The monomer–dimer gas on a two-dimensional net with coordination 3 and 5

The infinite net has sites A, B, C and D in each cell (r₁,r₂). The bonds are A–B, A–C, A–C(0,−1), B–C, B–C(0,−1), B–D, B–D(0,−1), C–D(−1,0) and their translates, where a bare letter means cell 0. Dimers cover bonds, no two sharing a site, with activity z = 1/4. Bound the pressure p = lim (ln Z)/N per site.

Bounds are rounded outwards (lower ones down, upper ones up). Gaps and percentages come from the printed numbers.

By Heilmann–Lieb the matching polynomial's roots are real, with squares x ≤ 4(5 − 1) = 16. So p is the mean of g(x) = ½ ln(1 + (1/4)x), whose derivatives alternate in sign. By Godsil, ⟨xᵏ⟩ counts closed walks of length 2k on the tree of self-avoiding paths.

From A, the paths of 1, 2, … steps number 3, 12, 32, 94, 268, and the closed walks of 2, 4, … steps 3, 3² + 3×4 = 21, 3³ + 2×3×12 + 3×4² + 32 = 179, then 1663 and 16223.
From B, the paths of 1, 2, … steps number 5, 14, 40, 114, 304, and the closed walks of 2, 4, … steps 5, 5² + 3×2 + 2×4 = 39, 5³ + 2×5×14 + 3×2² + 2×4² + 40 = 349, then 3341 and 33293.
From C, the paths of 1, 2, … steps number 5, 14, 40, 110, 310, and the closed walks of 2, 4, … steps 5, 5² + 3×2 + 2×4 = 39, 5³ + 2×5×14 + 3×2² + 2×4² + 40 = 349, then 3337 and 33193.
From D, the paths of 1, 2, … steps number 3, 12, 36, 94, 262, and the closed walks of 2, 4, … steps 3, 3² + 3×4 = 21, 3³ + 2×3×12 + 3×4² + 36 = 183, then 1747 and 17487.
With two rings of 3 bonds per cell, the mean first departs from that on the tree of all non-reversing paths at k = 3: 268 − 6×2/4 = 265.

For k = 0, 1, …, the moments mₖ = ⟨xᵏ⟩ begin 1, 4, 30, 265, 2522, 25049, 255825, 2664932. The means of (16 − x)xᵏ begin 12, 34, 215, 1718, 15303, 144959.

A Gauss, Radau or Lobatto rule replaces the spectrum by a few weighted nodes with the same moments up to order K, fixing none, one or both ends of x's range as nodes. The others are the roots of a polynomial that is orthogonal under the weight which vanishes at those ends. The rule integrates a Hermite interpolant of g, whose remainder has one sign, so rules with a node at 0 give lower bounds and the others upper bounds.
K = 1: Lobatto gives (3/4) g(0) + (1/4) g(16), so p ≥ 0.201.
   Gauss gives g(4), so p ≤ 0.347.
K = 2: Radau gives (7/15) g(0) + (8/15) g(15/2), so p ≥ 0.281.
   Radau gives (72/79) g(17/6) + (7/79) g(16) ≈ 0.2440 + 0.0713, so p ≤ 0.316.
K = 3: Lobatto gives (89/215) g(0) + 0.555651 g(215/34) + (10/329) g(16) ≈ 0 + 0.26342 + 0.02446, so p ≥ 0.2878.
   Gauss, from the roots of 14x² − 145x + 160, gives 0.6502 g(1.256) + 0.3498 g(9.101) ≈ 0.0888 + 0.2075, so p ≤ 0.2963.
K = 4: Radau, from the roots of 160x² − 2138x + 5435, gives 0.3097 g(0) + 0.4389 g(3.415) + 0.2514 g(9.948) ≈ 0 + 0.1354 + 0.1570, so p ≥ 0.2924.
   Radau, from the roots of 1424x² − 13306x + 12187, gives 0.60308 g(1.0293) + 0.386647 g(8.31482) + 0.010273 g(16) ≈ 0.06905 + 0.21739 + 0.00827, so p ≤ 0.2948.
K = 5: Lobatto, from the roots of 12187x² − 150932x + 338621, gives 0.28645 g(0) + 0.42456 g(2.9428) + 0.28563 g(9.4419) + 0.0033586 g(16) ≈ 0 + 0.11705 + 0.17310 + 0.00270, so p ≥ 0.29285.
   Gauss, from the roots of 187x³ − 3044x² + 11999x − 6231, gives 0.48294 g(0.61022) + 0.3249 g(5.233) + 0.192153 g(10.4350) ≈ 0.034284 + 0.135888 + 0.123301, so p ≤ 0.29348.
K = 6: Radau, from the roots of 18693x³ − 361436x² + 1963117x − 2564179, gives 0.2344 g(0) + 0.36161 g(1.9137) + 0.25340 g(6.6615) + 0.15055 g(10.760) ≈ 0 + 0.07069 + 0.12421 + 0.09828, so p ≥ 0.29318.
   Radau, from the roots of 517323x³ − 7912388x² + 28441699x − 12884605, gives 0.45480 g(0.52786) + 0.322868 g(4.67566) + 0.221214 g(10.0914) + 0.001122 g(16) ≈ 0.028187 + 0.124987 + 0.139284 + 0.000903, so p ≤ 0.29337.

Gaps are relative to the last row's midpoint, p ≈ 0.293, and some odd K are skipped.
K | p ≥ | p ≤ | gap/p
6 | 0.29318 | 0.29337 | 0.065%
7 | 0.293214 | 0.293266 | 0.018%
8 | 0.293241 | 0.293257 | 0.0055%
10 | 0.2932458 | 0.2932473 | 0.00051%
12 | 0.29324632 | 0.29324645 | 4.4×10⁻⁵%
These rules and 15 exact moments took 2 s. The Mayer series begins 1/2 − 15/32 + 265/384 − 1261/1024 ≈ −0.5101, with growing terms from the second on. At K = 8, knowing only x ≤ 32 gives p ≤ 0.293261, and having no ceiling p ≤ 0.293266, which multiply the gap by 1.3 and 1.6.

The covered share of the sites is ρ = ⟨zx/(1 + zx)⟩. Its derivatives in x alternate too, and the rules without the top node are Padé approximants. These are the first few.
ρ ≤ 4z/(1 + 4z) = 0.5000
ρ ≥ 8z/(2 + 15z) ≥ 0.3478
ρ ≤ (56z + 160z²)/(14 + 145z + 160z²) ≤ 0.3984
ρ ≥ (640z + 3752z²)/(160 + 2138z + 5435z²) ≥ 0.3814
ρ ≤ (748z + 6566z² + 6231z³)/(187 + 3044z + 11999z² + 6231z³) ≤ 0.3870
K = 12 gives 0.3855542 ≤ ρ ≤ 0.3855559. The Bethe approximation, which ignores rings, gives p ≈ 0.29375, and that lies 0.17% of p above the upper bound.